Nine quantum particles joined as a tree with six leaves: bounds from springs

Nine distinguishable particles of mass 1 move in the one-dimensional continuum at zero total momentum. They are bonded along 12, 13, 14, 25, 27, 28, 29, 56, and H = Σpᵢ²/2mᵢ + Σ_bonds v(r), with ħ = 1. Bound the ground-state energy E for v = ln r and v = r⁶.

Bounds are rounded outwards (lower ones down, upper ones up), and the constants in their formulas in the safe direction. Percentages come from the printed numbers.

If the kinetic energy is at least Σap², with each p conjugate to its bond, then E is at least the sum of the lowest levels e(a) of ap² + v. The naive split divides each particle's 1/2m equally among its bonds. Any springs kr²/2 on the bonds give a split that wastes nothing: if their ground state has ⟨r²⟩ = (1/2)D on a bond, then a = kD²/2 and p = Σₗ⟨rₗ·r⟩pₗ/⟨r²⟩ (optimized Hall–Post). In the tables D, a and e are rounded down in turn, and sums count each bond of a row. For k = 1 the normal modes' z = ω² solve (z − 1)³(z⁵ − 13z⁴ + 56z³ − 94z² + 53z − 9) = 0, and are 0.316, 0.536, 1, 1, 1, 2.45, 3.52, 6.19, so Σω = ΣD ≈ 10.22.
bonds | naive a | D | a
12 | 1/6 + 1/10 = 4/15 | 1.15576 | 0.66789
13, 14 | 1/6 + 1/2 = 2/3 | 1.32431 | 0.87689
25 | 1/10 + 1/4 = 7/20 | 1.20809 | 0.72974
27, 28, 29 | 1/10 + 1/2 = 3/5 | 1.28522 | 0.82589
56 | 1/4 + 1/2 = 3/4 | 1.35206 | 0.91403

For v = ln r, scaling gives e(a) ≥ −0.529838 + (ln a)/2. The best springs obey k ∝ 1/D, solved by iteration (0.09 s) and rounded.
bond | naive e | e at k = 1 | tuned k | D | a | e
12 | −1.1908 | −0.7317 | 1 | 1.1759 | 0.6913 | −0.7145
13 (×2) | −0.7326 | −0.5956 | 0.8 | 1.4738 | 0.8688 | −0.6002
25 | −1.0548 | −0.6874 | 0.93 | 1.2622 | 0.7408 | −0.6799
27 (×3) | −0.7853 | −0.6255 | 0.84 | 1.3981 | 0.8209 | −0.6286
56 | −0.6737 | −0.5748 | 0.77 | 1.5327 | 0.9044 | −0.5801
Summing over bonds gives E ≥ −6.7404 (naive), −5.0616 (k = 1) and −5.0607 (tuned k). Parabolas α + 2.89 kr²/2 that touch v lie above it, so envelope theory gives Σα + (1/2)Σω ≤ −7.5933 + 4.7057 × √2.89, and E ≤ 0.4064. A Gaussian with variances sD has ⟨H⟩ ≤ 1.1765/s + 4 ln s − 3.7799, so E ≤ −4.6749 at s = 0.294. Write it as exp(−ρ²/4s). Any function of this hyperradius ρ sees at most −0.58825∇² + 8 ln ρ − 11.576 in 8 dimensions, the operator that reproduces those terms, so E ≤ −4.7534. On a tree, a product of two-body ground states has no cross terms, so E ≤ 8 e(1) ≤ −4.2386, as e(1) ≤ −0.529837.
Thus −5.0607 ≤ E ≤ −4.7534. Relative to ⟨T⟩ = 4, the three splits fall short by 50%, 7.7% and 7.7%, and the envelope misses by 129%. Tuning the springs closes under 1% of the gap left at k = 1.

For v = r⁶, scaling gives e(a) ≥ 1.1448 a^(3/4). The best springs obey k ∝ D², solved by iteration (0.09 s) and rounded.
bond | naive e | e at k = 1 | tuned k | D | a | e
12 | 0.4248 | 0.8457 | 0.84 | 1.24529 | 0.65131 | 0.8299
13 (×2) | 0.8446 | 1.0373 | 0.98 | 1.34169 | 0.88206 | 1.0419
25 | 0.5209 | 0.9038 | 0.89 | 1.27447 | 0.72280 | 0.8974
27 (×3) | 0.7804 | 0.9917 | 0.95 | 1.32121 | 0.82915 | 0.9947
56 | 0.9226 | 1.0701 | 1 | 1.35622 | 0.91966 | 1.0751
Summing over bonds gives E ≥ 5.8987 (naive), 7.8693 (k = 1) and 7.8703 (tuned k). Parabolas α + 1.66 kr²/2 that touch v lie below it, so envelope theory gives Σα + (1/2)Σω ≥ −2.1327 + 4.9658 × √1.66, and E ≥ 4.2652. A Gaussian with variances sD has ⟨H⟩ ≤ 1.2415/s + 273.68 s³, so E ≤ 8.3945 at s = 0.197. Functions of its hyperradius see at most −0.62075∇² + 0.28509 ρ⁶ in 8 dimensions, so E ≤ 8.2023. On a tree, a product of two-body ground states has no cross terms, so E ≤ 8 e(1) ≤ 9.1585, as e(1) ≤ 1.14481.
Thus 7.8703 ≤ E ≤ 8.2023. Relative to the best upper bound, the three splits fall short by 28%, 4.1% and 4.0%, and the envelope misses by 48%. Tuning the springs closes under 1% of the gap left at k = 1.